Band bottom of a hexagonal array of quantum dots with space group P6₄

A particle in the infinite continuum has H = −∇²/(4π²) + V. The cell is spanned by two unit vectors 120° apart and a perpendicular one of length 1.6. With centres in fractional coordinates, V = −1 in balls of radius 0.15 centred at (2/15, 0.8, 2/3), (0.2, 1/3, 0), (1/3, 2/15, 1/3), (2/3, 13/15, 1/3), (0.8, 2/3, 0) and (13/15, 0.2, 2/3); and V = 0 elsewhere. Bound its least energy E₀.

Bounds are rounded outwards (lower ones down, upper ones up), and each term in a sum's upper bound is rounded up. Percentage widths come from the printed numbers.

The balls fill f = 6×(4π/3)×0.15³/(1.6×√3/2) ≈ 0.06122 of the cell. So ⟨V⟩ ≈ −0.06122, its variance is σ² ≈ 0.05747, and −1 ≤ E₀ ≤ −0.0612. Wave vectors are listed in the reciprocal basis, so exp(2πi G·r) is periodic for integers G = (h, j, l), and |G|² = (4/3)[h² + hj + j² + (75/256)l²]. The ground state is periodic, and every wave but the constant has kinetic energy t = |G|² ≥ 0.390625. Temple's bound fails, since 0.390625 − 1 doesn't exceed ⟨V⟩. Capping all those t at 0.390625 lowers H to 0.390625 + V minus 0.390625 times the projector on the constant. So E is a lower bound if 0.390625 + V − E is positive, with harmonic mean at least 0.390625. At E = −0.6464 that mean is 1/(0.06122/0.037025 + 0.93878/1.037025) ≈ 0.39082.

The Fourier coefficients are V(G) = V f F S, where F = 3(sin x − x cos x)/x³ at x = 2π|G| × radius, and S is the mean of exp(−2πi G·r) over the centres. Let w sum |V(G)|² over a set of equivalent G, so that by Parseval the w total σ². Among the first shells, it vanishes for (0, 0, 1) and (0, 0, 2). Off the constant, H ≥ t − 1, so by the Schur complement any E below −0.609375 with Σ w/(t − 1 − E) ≤ ⟨V⟩ − E is a lower bound. Try E = −0.6094, with F and w calculated from unrounded values:

G | count | t | x | F | S | w | w/(t − 0.3906) ≤
(1, 0, 0) | 6 | 4/3 | 1.09 | 0.886 | 0.159 | 0.000449 | 0.00048
(1, 0, 1) | 12 | 331/192 | 1.24 | 0.855 | 0.075 + 0.337i | 0.003929 | 0.00295
(1, 0, 2) | 12 | 139/48 | 1.60 | 0.765 | 0.075 − 0.337i | 0.003147 | 0.00126
(0, 0, 3) | 2 | 225/64 | 1.77 | 0.721 | 1 | 0.003892 | 0.00125
(1, 1, 0) | 6 | 4 | 1.88 | 0.687 | −0.348 | 0.00128 | 0.00036
(1, 1, 1) | 12 | 281/64 | 1.97 | 0.661 | −0.315 + 0.546i | 0.007802 | 0.00196

The remaining 0.03697, or 64% of σ², has t ≥ 931/192 and adds at most 0.00830. The total, 0.01656, is under ⟨V⟩ − E ≥ 0.54818, so E₀ ≥ −0.6094, which beats −0.6464.

In real space, cut out a ball of radius 0.26 around each dot, with a free (Neumann) wall, which can only lower the energy. These don't overlap, and H ≥ 0 between them. At E = −0.209 the radial solution sin(qr)/r has q ≈ 5.588, no node, and u′/u ≈ −1.640 at r = 0.15. The outer solution, with decay rate 2.8725 and no slope at the wall, has the lower value −1.641 there. Joined, they make a positive u with Hu ≥ Eu, so E₀ ≥ −0.209, which is better than −0.6094.

Now keep all waves below t = Λ, and write [g] for a function's matrix in them. Schur's bound subtracts ([V²] − [V]²)/(Λ − 1 − E) from [V]. Capping the kinetic energy at Λ replaces [V] by [1/(Λ + V − E)]⁻¹ − Λ + E, since a positive g is at least [1/g]⁻¹. Either way, E is a lower bound if t plus that matrix has no eigenvalue below E.

waves | Λ | Ritz (upper) | Schur | capped | width/(⟨V⟩ − E₀) | time
1 | 0.391 | −0.06 | −0.70 | −0.65 | 4987% | 6 ms
23 | 2.90 | −0.063 | −0.094 | −0.092 | 245% | 7 ms
43 | 4.39 | −0.066 | −0.083 | −0.082 | 135% | 9 ms
135 | 8.85 | −0.0714 | −0.0758 | −0.0755 | 35% | 60 ms
391 | 52/3 | −0.0729 | −0.0741 | −0.0741 | 10% | 0.9 s
989 | 31.1 | −0.07305 | −0.07358 | −0.07357 | 4.4% | 12 s

So −0.07357 ≤ E₀ ≤ −0.07305. The table's percentages take ⟨V⟩ − E₀ as 0.01183. From 135 waves on, the width falls about as Λ^−1.6. The Ritz state has kinetic energy 0.014, and 8.7% of its weight in the balls, which fill 6.1%.

Second-order perturbation theory has Σw/t ≈ 0.00034 + 0.00228 + 0.00109 + 0.00111 + 0.00032 + 0.00178, plus at most 0.00763. Its energy, in [−0.0758, −0.0681], isn't placed on either side of E₀ by these bounds.

At other strengths:

V scaled by | ⟨V⟩ | capped, one wave | E₀ from 391 waves
−1 | 0.0612 | 0.0174 | [0.05195, 0.05257]
0.25 | −0.0153 | −0.0342 | [−0.01601, −0.01595]
1 | −0.0612 | −0.6464 | [−0.0741, −0.0729]
4 | −0.2449 | −3.6357 | [−0.623, −0.578]